A ring of 16 squares around 1/10 of a flux quantum

· A B C D ·
E F ○ ○ G ·
H I ○ ○ J ·
K L M N O P

A flux f = 1/10 threads the hole ○, and the lettered unit squares are field-free, with Neumann walls. Bound the lowest eigenvalue λ₁ of the continuum magnetic Laplacian.

Bounds, including those on the difference between two levels, are rounded outwards (lower ones down, upper ones up). Gaps and that difference come from the printed bounds.

For an upper bound, let ψ have constant modulus, and let its phase change only across the strips from the hole to the outside: B, C, G, J, M and N of length 1; EF and HI of length 2. They add like resistors, to Σ1/length = 7, so λ₁ ≤ (π/5)²/(16×7) ≤ 0.00353.

From below, split ψ into its means on the squares and a remainder, which costs at least π². That gives 1/λ₁ ≤ 1/a + 1/π², where a is the lowest level of the squares' graph Laplacian, with the phase π/5 on LM. Less 0.00217, that matrix has these Gaussian pivots:

square | neighbours | diagonal | pivot
A | B F | 1.99783 | 1.998
B | A C | 1.99783 | 1.497
C | B D | 1.99783 | 1.330
D | C G | 1.99783 | 1.246
E | F H | 1.99783 | 1.998
F | A E I | 2.99783 | 1.695
G | D J | 1.99783 | 1.171
H | E I K | 2.99783 | 2.346
I | F H L | 2.99783 | 1.674
J | G O | 1.99783 | 1.133
K | H L | 1.99783 | 1.384
L | I K M | 2.99783 | 1.106
M | L N | 1.99783 | 1.094
N | M O | 1.99783 | 1.083
O | J N P | 2.99783 | 1.002
P | O | 0.99783 | 5.1×10⁻⁵

All 16 are positive, so a > 0.00217 and λ₁ ≥ 0.00216. On Crouzeix–Raviart triangles of diameter h:

h | edges | Liu's bound | linear Ritz | gap/Ritz | time
1 | 110 | 0.00237 | 0.00284 | 17% | 10 ms
1/2 | 412 | 0.00248 | 0.00268 | 7.5% | 20 ms
1/4 | 1592 | 0.002539 | 0.002613 | 2.8% | 70 ms
1/8 | 6256 | 0.002560 | 0.002590 | 1.2% | 0.3 s

Given Liu's bound on a higher level, Lehmann–Goerisch with quartic elements encloses two.

f | graph bound | given | λ₁ | λ₂ | strips' bound
1/12 | 0.00150 | λ₃ ≥ 0.323 | 0.001788 to 0.001789 | 0.1906 to 0.1907 | π²/4032 ≤ 0.00245
1/10 | 0.00216 | λ₃ ≥ 0.328 | 0.002574 to 0.002575 | 0.1866 to 0.1867 | π²/2800 ≤ 0.00353
1/6 | 0.00600 | λ₃ ≥ 0.35 | 0.007128 to 0.007129 | 0.1674 to 0.1675 | π²/1008 ≤ 0.00980
1/4 | 0.0133 | λ₃ ≥ 0.38 | 0.01591 to 0.01592 | 0.1407 to 0.1408 | π²/448 ≤ 0.0221
1/3 | 0.0234 | λ₃ ≥ 0.409 | 0.02790 to 0.02791 | 0.1146 to 0.1147 | π²/252 ≤ 0.0392
5/12 | 0.0352 | λ₃ ≥ 0.43 | 0.04216 to 0.04217 | 0.09158 to 0.09159 | 25π²/4032 ≤ 0.0612
1/2 | 0.0434 | λ₃ ≥ 0.438 | 0.05205 to 0.05207 | 0.07869 to 0.07870 | π²/112 ≤ 0.0882

At f = 1/2 they avoid crossing by 0.0266 to 0.0267, and the lower quartic state has these probabilities, in percent and uncertified:

   ·  7.5  4.6  1.7  0.4    ·
10.8  9.7    ○    ○  0.1    ·
11.4 10.8    ○    ○  1.3    ·
11.6 10.6  8.2  5.2  3.1  3.0